Boundary terms in a cluster bound for the two-orbital Kanamori model on the tetragonal lattice of chains at n = 2

Spin-½ electrons move on an infinite three-dimensional lattice. Each site i also has a second orbital, labelled i′. The bond vectors, in the lattice basis, are of two types:
  α (chains): (1,0,0), with t = 1, t′ = 0.2
  β (between chains): (0,1,0), (0,0,1), with t = 0.8, t′ = 0.16
Each site has six bonds.

  H = Σ_bonds [−t T_ij − t′ T_i′j′] + Σ_sites [(U/2) q_i² + (U₂/2) q_i′² + ε′ q_i′ + U′ q_i q_i′ − J_H(2 S_i·S_i′ + (1/2) q_i q_i′ − P_ii′)],

with T_ij = Σ_σ (c†_iσ c_jσ + h.c.), q_i = n_i − 1, S_i the spin at i and P_ij = c†_i↑ c†_i↓ c_j↓ c_j↑ + h.c. Here U = 4, U₂ = 4, ε′ = 2, U′ = 2 and J_H = 1. There are n = 2 electrons per site, and e is the ground-state energy per site.

Take the cluster 000 001 100, with sites numbered 1 to 3 in that order. Sites are named by position, so 100 is the site at (1,0,0). Which equalities between the means of equivalent operators raise its lower bound on e most, starting from equal weights?

Bounds are rounded outwards (lower ones down, upper ones up). Gaps and percentages come from the printed numbers.

Averaging a ground state over the lattice's symmetries keeps its energy and gives equivalent terms equal means. So if a cluster operator h has the same total coefficient, for each type of term, as one cell of H − μ Σ (q_i + q_i′), then e = ⟨h⟩, which is at least the lowest level λ of h over all sectors of particle number and Sᶻ. Each bound has its own best μ, and a cluster's means refer to a mixture of the lowest states of h with the right density. The cluster has the bonds α 13, β 12. Equal weights give
  h = −T_13 − 0.2 T_1′3′ − 1.6 T_12 − 0.32 T_1′2′ + (2/3)(q_1² + q_1′² + q_2² + q_2′² + q_3² + q_3′²) + 0.5(q_1 q_1′ + q_2 q_2′ + q_3 q_3′) − (2/3)(S_1·S_1′ + S_2·S_2′ + S_3·S_3′) + (1/3)(P_11′ + P_22′ + P_33′) + (2/3)(q_1′ + q_2′ + q_3′) − μ[(1/3)(q_1 + q_1′ + q_2 + q_2′ + q_3 + q_3′)],
and e ≥ −3.5528 at μ ≈ 0.32. The largest sector has 400 states. Some of the means that should agree are (uncertified)
  q_1² 0.414, q_2² 0.368, q_3² 0.149;
  q_1′² 0.154, q_2′² 0.133, q_3′² 0.031;
  q_1 q_1′ −0.020, q_2 q_2′ −0.019, q_3 q_3′ −0.002;
  S_1·S_1′ 0.059, S_2·S_2′ 0.086, S_3·S_3′ 0.200.

Upper bounds come from trial states. Uncorrelated sites, filled at random so as to minimize just the on-site terms, have energy −0.5. A Hartree–Fock state in a doubled cell (local spins up to 0.49 per orbital, hardly any net spin) gives e ≤ −1.2782. Separate rods holding 1/2 of the bonds, in matrix-product states of bond dimension 50, give e ≤ −1.0269. A gap is the distance from a lower bound to −1.2782, relative to the energy −0.5 + 1.2782 = 0.7782 gained over the uncorrelated sites.

If operators F and G are equivalent in the lattice, a multiple of F − G may be added to h, and the best one forces ⟨F⟩ = ⟨G⟩. We write X_ij = Σ_σ (c†_iσ c_jσ + h.c.)(n_i,−σ − ½). For the five types of operator whose means disagree most, among simple ones on up to three orbitals, imposing just the most violated relation gives
  q_1² − q_3², with mean 0.265: e ≥ −3.5166;
  X_32 − X_23, with mean 0.170: e ≥ −3.5212;
  S_3·S_3′ − S_1·S_1′, with mean 0.141: e ≥ −3.4884;
  q_1′² − q_3′², with mean 0.123: e ≥ −3.5389;
  q_1² T_1′3′ − q_3² T_1′3′, with mean 0.116: e ≥ −3.5350.
Each step below makes such trials and keeps the best, reoptimizing all coefficients. An arrow is a translation, and ~ another symmetry.
step | F | G | their sites | ⟨F⟩, ⟨G⟩ before | both after | lower bound | its rise as a share of the starting gap
1 | S_3·S_3′ | S_1·S_1′ | 100 → 000 | 0.200, 0.059 | 0.057 | −3.4884 | 2.8%
2 | q_3 q_3′² | q_1 q_1′² | 100 → 000 | 0.401, 0.015 | 0.002 | −3.4616 | 1.2%
3 | q_1² | q_3² | 000 → 100 | 0.407, 0.163 | 0.412 | −3.3993 | 2.7%
4 | q_3 | q_1 | 100 → 000 | 0.250, 0.066 | 0.094 | −3.3751 | 1.1%
5 | q_1 q_1′ | q_3 q_3′ | 000 → 100 | −0.040, −0.153 | −0.054 | −3.3488 | 1.2%
6 | q_1′² q_3² | q_1² q_3′² | 000 100 ~ 000 100 | 0.120, 0.041 | 0.075 | −3.3345 | 0.6%
7 | X_13 | X_31 | 000 100 ~ 100 000 | 0.087, 0.007 | 0.050 | −3.3269 | 0.3%
8 | S_1·S_3′ | S_1′·S_3 | 000 100 ~ 000 100 | −0.027, −0.098 | −0.043 | −3.3214 | 0.2%
9 | X_32 | X_23 | 100 001 ~ 001 100 | 0.061, 0.004 | 0.021 | −3.3174 | 0.2%
10 | T_11′ | T_33′ | 000 → 100 | −0.005, −0.134 | 0.000 | −3.3174 | 0%
11 | q_1′ | q_3′ | 000 → 100 | −0.064, −0.129 | −0.099 | −3.3149 | 0.1%
12 | q_3 T_2′3′ | q_2 T_2′3′ | 100 001 ~ 001 100 | 0.094, 0.035 | 0.042 | −3.3119 | 0.1%

At step 5 the largest mismatch, 0.168 between X_3′3 and X_1′1, would have gained almost nothing, against 0.0263 for the one kept. Steps 2, 6, 7, 8, 9, 10 and 12 bring in operators that h did not contain. Rounded to three decimals, which removes step 10, the final certificate, at μ = 0.824, adds to h
  0.731(S_3·S_3′ − S_1·S_1′) − 0.102(q_3 q_3′² − q_1 q_1′²) + 0.684(q_1² − q_3²) + 0.45(q_3 − q_1) + 0.598(q_1 q_1′ − q_3 q_3′) + 0.515(q_1′² q_3² − q_1² q_3′²) + 0.191(X_13 − X_31) + 0.179(S_1·S_3′ − S_1′·S_3) + 0.153(X_32 − X_23) + 0.108(q_1′ − q_3′) + 0.1(q_3 T_2′3′ − q_2 T_2′3′).
With 0, 1, 2, … electrons the lowest levels are about 5.15, 1.26, −1.85, −2.76, −3.25, −3.312, −3.312, −3.312, −2.74, −1.47, 0.38, 2.88, 5.85. The proved minimum gives e ≥ −3.3121. A separate certificate, not shown, has less rounded coefficients, and its own minimum over all particle numbers gives −3.3119.

Optimizing the weights of H's terms imposes 14 relations and gives −3.3100. Whole families (on any orbitals, primed or not), with Y_ij = Σ_σ (c†_iσ c_jσ + h.c.)(n_i,−σ − n_j,−σ)², S_ij = ½ c†_i σ c_j + h.c. (σ being the Pauli matrices) and R_kij = c†_k↑ c†_k↓ (c_i↓ c_j↑ + c_j↓ c_i↑) + h.c., add to that:
family | more relations | lower bound | share of that gap closed
+ X_ij | 16 | −3.2797 | 1.5%
+ q_i q_j² | 16 | −3.2846 | 1.3%
+ S_k·S_ij | 18 | −3.2989 | 0.5%
+ q_k S_i·S_j | 18 | −3.3009 | 0.4%
+ q_k² S_i·S_j | 18 | −3.3042 | 0.3%
+ S_i·S_j | 3 | −3.3076 | 0.1%
+ q_k² T_ij | 18 | −3.3078 | 0.1%
+ q_i² q_j² | 5 | −3.3081 | 0.1%
+ q_k T_ij | 18 | −3.3085 | 0.1%
+ q_i q_j | 3 | −3.3085 | 0.1%
+ the families on up to two orbitals together | 56 | −3.2694 | 2.0%
The first eight families' largest mismatches at the optimized weights are X_3′1′ −0.023 against X_1′3′ −0.134; q_3′ q_1′² 0.010 against q_1′ q_3′² −0.024; S_3′·S_2′3 0.052 against S_2′·S_23′ 0.007; q_2 S_2′·S_3′ 0.002 against q_3 S_2′·S_3′ −0.016; q_3² S_1·S_3′ −0.001 against q_1² S_1′·S_3 −0.016; S_1·S_3′ −0.039 against S_1′·S_3 −0.074; q_3² T_11′ −0.006 against q_1² T_33′ −0.047; q_2′² q_3² 0.091 against q_2² q_3′² 0.079.
The families R_kij, q_k q_i q_j, P_ij, T_ij and Y_ij, with 37 relations in all, gain next to nothing alone and have no row. The last row took 4 s from a warm start, and the twelve chosen relations reach 85% of its gain over their starting point.

The gap 1.9912 of the best bound splits among the terms of H by the difference of their uncertified means:
term | coefficient per site | mean in the bound | in the best trial state | part of the gap
q_i² | 2 | 0.41164 | 0.20403 | −0.4152
q_i′² | 2 | 0.21814 | 0.01542 | −0.4054
q_i q_i′ | 1.5 | −0.05942 | 0.00000 | 0.0891
S_i·S_i′ | −2 | 0.06482 | 0.18936 | −0.2491
P_ii′ | 1 | −0.02219 | 0.00000 | 0.0222
q_i′ | 2 | −0.12330 | 0.00000 | 0.2466
T_ij on α bonds | −1 | 1.11895 | 0.56579 | 0.5532
T_i′j′ on α bonds | −0.2 | 0.78408 | 0.16361 | 0.1241
T_ij on β bonds | −1.6 | 1.50989 | 0.43638 | 1.7176
T_i′j′ on β bonds | −0.32 | 1.09298 | 0.13031 | 0.3081

Result: −3.2694 ≤ e ≤ −1.2782, a gap of 256%. The lower bound comes from adding the families on up to two orbitals together, by a separate certificate that is not shown.